Gap of a deformed AKLT model on a decorated honeycomb lattice

Put a spin 3/2 on each vertex of degree 3 of the honeycomb lattice (the hubs), and 2 spins 1 along each edge. Ω is the valence-bond state with one spin-½ singlet on each bond, and with its amplitudes multiplied by √6/3 for each spin 1 in the state Sᶻ = 0. H sums, over neighbouring pairs, the projector on their states that never occur in Ω, which is its unique ground state. Bound the gap Δ on all large tori.

All bounds and ranges are rounded outwards (lower limits down, upper ones up). The percentage width comes from the printed bounds.

A star is a hub with ℓ sites on each leg. Its zero-energy states are labelled by a free spin ½ at the end of each leg. Their Gram matrix is the hub's symmetrizer, with each site multiplying its leg's σᶻ by −1/2 and σˣ, σʸ by −1/4. Normalized to mean 1, it has the eigenvalues
ℓ = 1: 7/8 (×4), 1 (×2), 5/4 (×2)
ℓ = 2: 125/128 (×4), 63/64 (×2), 17/16 (×2)

Neighbouring stars share 2ℓ − 2 sites. Let δ be the cosine of the least nonzero angle between their zero-energy spaces, which such Gram matrices determine. The projectors P on the stars' excited states obey {P,P′} ≥ −δ(P + P′), and other pairs commute. So ΣP has a gap of at least 1 − 3δ:
ℓ | shared sites b | (1/2)ᵇ, for comparison | δ ≤ | 1 − 3δ ≥ | seconds, including any work on the star's gap below
2 | 2 | 0.250 | 0.251 | 0.247 | 0.7

The star with ℓ = 1 can be diagonalized. Its lowest sectors:
Sᶻ | states | zero modes | next level ≥
1/2 | 22 | 3 | 0.3736
3/2 | 17 | 1 | 0.2985
5/2 | 10 | 0 | 0.1873
7/2 | 4 | 0 | 0.9999
Longer legs are glued on one at a time, each sharing one site with the star. Parts with gaps e and e′, whose zero-energy spaces meet at cosine d, have a joint gap of at least [e + e′ − √((e − e′)² + 4ee′d²)]/2. A star's terms add up to at least eP, and no bond lies in more than two stars, so H ≥ (e/2)ΣP.
For ℓ = 2, a leg has e′ ≥ 0.9999. The steps have d ≤ 0.519, 0.501, 0.482 and leave e ≥ 0.129, 0.0932, 0.0699, whereas diagonalizing that star gives 0.2572. So Δ ≥ 0.2572 × 0.247/2 ≥ 0.0317.

Upper bound. Act on Ω with Σ(−1)ⁱuᵢOᵢ over the spins 1 of one edge, which by symmetry gives a state orthogonal to it. On that edge and its two hubs, Ω is an unknown mixture within 9 zero-energy states, so the trial energy lies between the extreme eigenvalues of a problem of that size:
O | u | trial energy
Sᶻ | 1, 1 | 0.242 to 0.428
S⁺ | 1, 1 | 0.449 to 0.708

So the model is gapped, with 0.0317 ≤ Δ ≤ 0.428, a width of 93% of the upper bound.